Second-order bounds on the inverse-distance sum at P in cyclic P₃⁺

P₃⁺ is an equilateral triangle in the yz plane with a vertex on the z axis. It has P–P = 2.12 Å. Ĥ is the Coulomb Hamiltonian of 8 electrons (36 more are frozen) in 9 orbitals: 5a₁′² 2a₂″² 6e′⁴ of Hartree–Fock (RHF) in cc-pVDZ, and the span of their 5 most occupied MP2 natural virtuals. Its rounded integrals define a finite-basis problem, not the continuum one. Energies are in Eh, with totals counted from E(RHF) = −1021.938 Eh. The Fock levels are 5a₁′ −0.667, 2a₂″ −0.635, 6e′ −0.610, 2e″ −0.186, 2a₂′ −0.061 and 7e′ 0.052. Percentages are uncertified weights of vectors in excitations i → a of the RHF determinant (only the largest are listed).

ψ is the lowest of 1374 ¹A₁ states (in C₂v), and A is the inverse-distance sum at P, Σ1/r over the active electrons, with r measured from the P nucleus, averaged over the 3 such atoms (in a₀⁻¹). Operators are projected on these states. Enclose ⟨A⟩ in ψ with a width quadratic in the error of the trial states φ: configuration interaction truncated by excitation rank. A sharp floor under the second level may be used. Bounds are rounded outwards. Widths are taken from the printed bounds; other table entries, intermediate steps and diagnostics use unrounded values.

As exceptions, shares of the width and ratios quoted in the text come from the printed numbers. The bound s on the sine of φ's angle to ψ is rounded up.

The one-electron matrix of A has the rounded eigenvalues 0.3519, 0.362 (×2), 0.3634, 0.3738 (×2), 0.3852, 0.4151 (×2). Filling the unrounded ones from either end with 4 pairs gives A₋ = 2.878 ≤ A ≤ A₊ = 3.179. The second ¹A₁ level (69% 2a₂″ → 2e″), rounded down, is β = 0.142. A verified Cholesky factorization of Ĥ − β plus a rank-one term proves that only ψ lies below it (this step needs the whole matrix, and is not timed below). Let E and a be the means in φ, r = (Ĥ − E)φ, σ = ‖r‖ and f = (A − a)φ. By Temple and Eckart, the sine of φ's angle to ψ is at most s = σ/√(σ² + (β − E)²).

For x ⊥ φ, subtracting [Ĥ, |x⟩⟨φ| − |φ⟩⟨x|] from A leaves ⟨A⟩ unchanged since ψ is an eigenstate (the hypervirial theorem). In φ, the mean becomes a′ = a − 2⟨r, x⟩ and the spread ρ = ‖f − Kx‖, where K is Ĥ − E projected off φ. Splitting ψ along and across φ then puts ⟨A⟩ between a′ ∓ 2sρ + s²(A∓ − a′ ∓ 2σ‖x‖), and solving Kx ≈ f removes the term linear in s.

CISDTQ5 has E = −0.0914 and σ = 0.01573, so s = 0.01573/√(0.01573² + 0.2334²) ≈ 0.0673. It has a = 2.89293, ‖f‖ = 0.02842 and ⟨r, f⟩ = −7.81×10⁻⁷. On f, K has mean 0.73709 and root mean square 0.80412, so the best multiple is x = (0.73709/0.80412²) f = 1.14 f, with ρ = 0.02842×√(1 − (0.73709/0.80412)²) ≈ 0.0114. With x minimizing ρ among m vectors f, Kf, …:
m | ms | ρ | ‖x‖ | a′ | 2sρ | lower | upper
0 | – | 0.0284 | 0 | 2.89293 | 0.00382 | 2.8890 | 2.8981
1 | 8 | 0.0114 | 0.0324 | 2.89293 | 0.00153 | 2.8913 | 2.8958
2 | 18 | 0.00631 | 0.0438 | 2.89300 | 0.000849 | 2.8920 | 2.8952
4 | 32 | 0.00114 | 0.0517 | 2.89295 | 0.000154 | 2.8927 | 2.8945
8 | 49 | 9.36×10⁻⁵ | 0.0522 | 2.89295 | 1.26×10⁻⁵ | 2.8928 | 2.8943
16 | 73 | 2.65×10⁻⁷ | 0.0522 | 2.89295 | 3.57×10⁻⁸ | 2.8928 | 2.8943

At m = 8 the bounds are 2.89295 − 1.26×10⁻⁵ − 0.00452×(0.0150 + 0.0016) and 2.89295 + 1.26×10⁻⁵ + 0.00452×(0.2860 + 0.0016). The two terms in ρ are then 1.7% of the width, against 84% at m = 0. The last x is 79% 6e′ → 7e′, and its largest contributions to a′ − a are 3.9×10⁻⁶ (5a₁′² 2a₂″² 6e′² → 2e″² 2a₂′² 7e′²), 3.8×10⁻⁶ (5a₁′ 2a₂″² 6e′³ → 2e″² 2a₂′² 7e′²) and 3.2×10⁻⁶ (5a₁′ 2a₂″² 6e′³ → 2e″² 2a₂′ 7e′³).

Diagonalization gives 2.892961, from which these errors are counted. Each row uses the first m within 15% of its best width, and the last column divides its width by 0.00335, the distance from RHF's 2.88961 to the uncertified true 2.89296 (A₋ or A₊ marks a bound no better than that):
φ | dimension | σ | s | error of a | of the last a′ | width at m = 0 | m used | lower | upper | relative width
RHF | 1 | 0.291 | 0.899 | −0.0034 | −0.0073 | 0.29 | 0 | A₋ | 3.17 | 87
CISD | 67 | 0.110 | 0.438 | −0.0012 | −0.00065 | 0.10 | 4 | 2.886 | 2.951 | 19
CISDT | 277 | 0.0956 | 0.388 | −0.00080 | −0.00050 | 0.079 | 4 | 2.887 | 2.939 | 16
CISDTQ | 720 | 0.0260 | 0.111 | −9.7×10⁻⁵ | −3.0×10⁻⁵ | 0.017 | 4 | 2.8924 | 2.8968 | 1.3
CISDTQ5 | 1119 | 0.0157 | 0.0673 | −3.2×10⁻⁵ | −1.0×10⁻⁵ | 0.0091 | 8 | 2.8928 | 2.8943 | 0.45
CISDTQ56 | 1328 | 0.00268 | 0.0115 | −1.2×10⁻⁶ | −2.4×10⁻⁷ | 0.0014 | 8 | 2.892957 | 2.893001 | 0.013

For RHF the commutator gains less than 15%. From CISD to CISDTQ56, s falls 38-fold, the plain width 71-fold and the corrected one 1500-fold. The RHF value, 2.8896091, is first excluded by CISDTQ, and CISDTQ56 proves that correlation in this space raises ⟨A⟩ by 0.003347 to 0.003392 a₀⁻¹. Of the uncertified shift, 0.00335, changes of occupation (chiefly 2a₂″ −0.083, 6e′ −0.093, 2e″ +0.101, 2a₂′ +0.057 and 7e′ +0.056) supply 0.00588. The other −0.00253 is off-diagonal, A_pq times the density matrix, with its largest term from 6e′–7e′ (4×0.0117×(−0.0539) ≈ −0.0025).